Klein–Gordon levels of a pion bound to a uniformly charged Gd nucleus, from both sides

In the continuum in three dimensions (ħ = c = 1, unit mass), (E − V)²ψ = (1 − ∇²)ψ with V = −0.467(3 − r²/21.16)/9.2 for r < 4.6 and −0.467/r beyond. This models a fixed nucleus with Z = 64, with rounded parameters and no other forces, and mc² is taken as 139.6 MeV. Bound the lowest positive E for ℓ = 0, ℓ = 1 and ℓ = 2. Errors are relative to the binding energy 1 − E.

Bounds are rounded outwards (lower ones down, upper ones up). Errors come from the printed numbers.

In each sector, and for any φ(r), completing a square gives 1 − ∇² ≥ M = 1 + φ′ + (2ℓ + 2)φ/r − φ². A solution needs (E − V)² ≥ M somewhere, and V ≤ 0, so E ≥ inf L with L = V + √M. From above, a trial energy E < 1 is at or above the level once ⟨(E − V)²⟩ ≥ 1 + ⟨p²⟩ in some state, so any reduced radial function u gives E ≤ ⟨V⟩ + √(1 + ⟨p²⟩ − ⟨V²⟩ + ⟨V⟩²). From a simple start, and with coefficients from convex optimization, each step adds the term that does best and can be rounded and proved in interval arithmetic, with near ties going to the shorter formula. A few of the others, picked by rank, are compared with it, using unrounded and uncertified optima. The tables give L at a few radii, the lower bound's error, and the time to round and prove it. Errors are measured from the middle of a validated node count's interval.

Take ℓ = 0. As V ≥ −0.467/r, N = ½ + √(0.25 − 0.218089) ≈ 0.678637 gives E ≥ N/√(N² + 0.218089) ≥ 0.823 (182%).
1. With φ = 0.3, M = 0.6/r + 0.91 and L ≥ 0.9156, tightest at r ≈ 3.9.
2. Adding r/(100 + r²) removes 87% of the error. That gain would be 95% as large with r e^(−0.1r) and 27% with r/(10 + r). The constant drops out. With φ = 6.35r/(100 + r²), M = 1 + 19.05/(100 + r²) − 53.0225r²/(100 + r²)² and L ≥ 0.9344, tightest at r ≈ 3.2 and 10.
A node count gives 0.9371935 < E < 0.9371936.
step | L(1) | L(2.8) | L(5) | L(8.2) | L(10) | error | time
1 | 1.0789 | 0.9268 | 0.9215 | 0.9346 | 0.9382 | 34% | 20 ms
2 | 0.9380 | 0.9347 | 0.9398 | 0.9362 | 0.9345 | 4.4% | 40 ms
u = r e^(−0.24r) has ⟨p²⟩ = 36/625 = 0.0576, ⟨V⟩ ≈ −0.08814 and ⟨V²⟩ ≈ 0.00907, so the root is about 1.02776 and E ≤ 0.9397 (4.0%). u = r e^(−0.36√(r² + 25)) has ⟨p²⟩ ≈ 0.0638905, ⟨V⟩ ≈ −0.0937300 and ⟨V²⟩ ≈ 0.0098322, so the root is about 1.0309431 and E ≤ 0.937214 (0.033%). The Schrödinger level, near 0.938185 with its rest mass, is too high by about 1.6%.

Take ℓ = 1. As V ≥ −0.467/r, N = ½ + √(2.25 − 0.218089) ≈ 1.92545 gives E ≥ N/√(N² + 0.218089) ≥ 0.9718 (4.9%).
1. With φ = 0.239, M = 0.956/r + 0.942879 and L ≥ 0.971, tightest at r ≈ 4.5 and ∞.
2. Adding r e^(−r) removes 79% of the error. That gain would be 57% as large with r/(25 + r²). With φ = 0.23 − 0.44r e^(−r), M = 0.92/r + 0.9471 − 2.2e^(−r) + 0.6424r e^(−r) − 0.1936r²e^(−2r) and L ≥ 0.97267, tightest at r ≈ 8.4.
3. Adding r/(400 + r²) removes 28% of the error. That gain would be 99% as large with r e^(−0.05r). With φ = 0.2274 − 0.434r e^(−r) + 0.21r/(400 + r²), M = 0.9096/r + 0.94828924 + 1.05/(400 + r²) − 0.095508r/(400 + r²) − 2.17e^(−r) + 0.6313832r e^(−r) − 0.4641r²/(400 + r²)² + 0.18228r²e^(−r)/(400 + r²) − 0.188356r²e^(−2r) and L ≥ 0.9728, tightest at r ≈ 4.4, 9.1 and 24.
A node count gives 0.9731261 < E < 0.9731262.
step | L(3) | L(6.2) | L(10) | L(16) | L(30) | error | time
1 | 0.9925 | 0.9721 | 0.9724 | 0.9721 | 0.9717 | 7.9% | 20 ms
2 | 0.98100 | 0.97305 | 0.97276 | 0.97311 | 0.97325 | 1.7% | 60 ms
3 | 0.98088 | 0.97324 | 0.97283 | 0.97288 | 0.97285 | 1.2% | 0.1 s
u = r² e^(−0.22r) has ⟨p²⟩ = 0.0484, ⟨V⟩ ≈ −0.050363 and ⟨V²⟩ ≈ 0.003150, so the root is about 1.023614 and E ≤ 0.97326 (0.50%). u = r^2.23 e^(−0.249r) has ⟨p²⟩ ≈ 0.0500617, ⟨V⟩ ≈ −0.0513015 and ⟨V²⟩ ≈ 0.0032092, so the root is about 1.0244434 and E ≤ 0.973142 (0.059%).

Take ℓ = 2. As V ≥ −0.467/r, N = ½ + √(6.25 − 0.218089) ≈ 2.95599 gives E ≥ N/√(N² + 0.218089) ≥ 0.9877493 (0.056%).
1. With φ = 0.1616, M = 0.9696/r + 0.97388544 and L ≥ 0.98685, tightest at r ≈ 4.5 and ∞.
2. Adding r/(1 + r²) removes 99% of the error. That gain would be 99.6% as large with 1/(1 + r). With φ = 0.156 + 0.0452r/(1 + r²), M = 0.936/r + 0.975664 + 0.3164/(1 + r²) − 0.0141024r/(1 + r²) − 0.09244304r²/(1 + r²)² and L ≥ 0.9877482, tightest at r ≈ 4.6 and 19.
A node count gives 0.987756105 < E < 0.987756106.
step | L(7) | L(14) | L(21) | L(31) | L(50) | error | time
1 | 0.98799 | 0.98799 | 0.98774 | 0.98751 | 0.98729 | 7.4% | 20 ms
2 | 0.9877619 | 0.9877492 | 0.9877483 | 0.9877495 | 0.9877516 | 0.065% | 70 ms
u = r³ e^(−0.16r) has ⟨p²⟩ = 16/625 = 0.0256, ⟨V⟩ ≈ −0.02490031 and ⟨V²⟩ ≈ 0.00074250, so the root is about 1.01265864 and E ≤ 0.9877584 (0.019%). u = r^2.99 e^(−0.158r) has ⟨p²⟩ ≈ 0.025131319, ⟨V⟩ ≈ −0.024671465 and ⟨V²⟩ ≈ 0.000729427, so the root is about 1.012428058 and E ≤ 0.98775660 (0.0040%).

Without the node counts, the best bounds above put the steps from one of these levels to the next between 4.96 and 5.41 MeV, and between 2.039 and 2.088 MeV.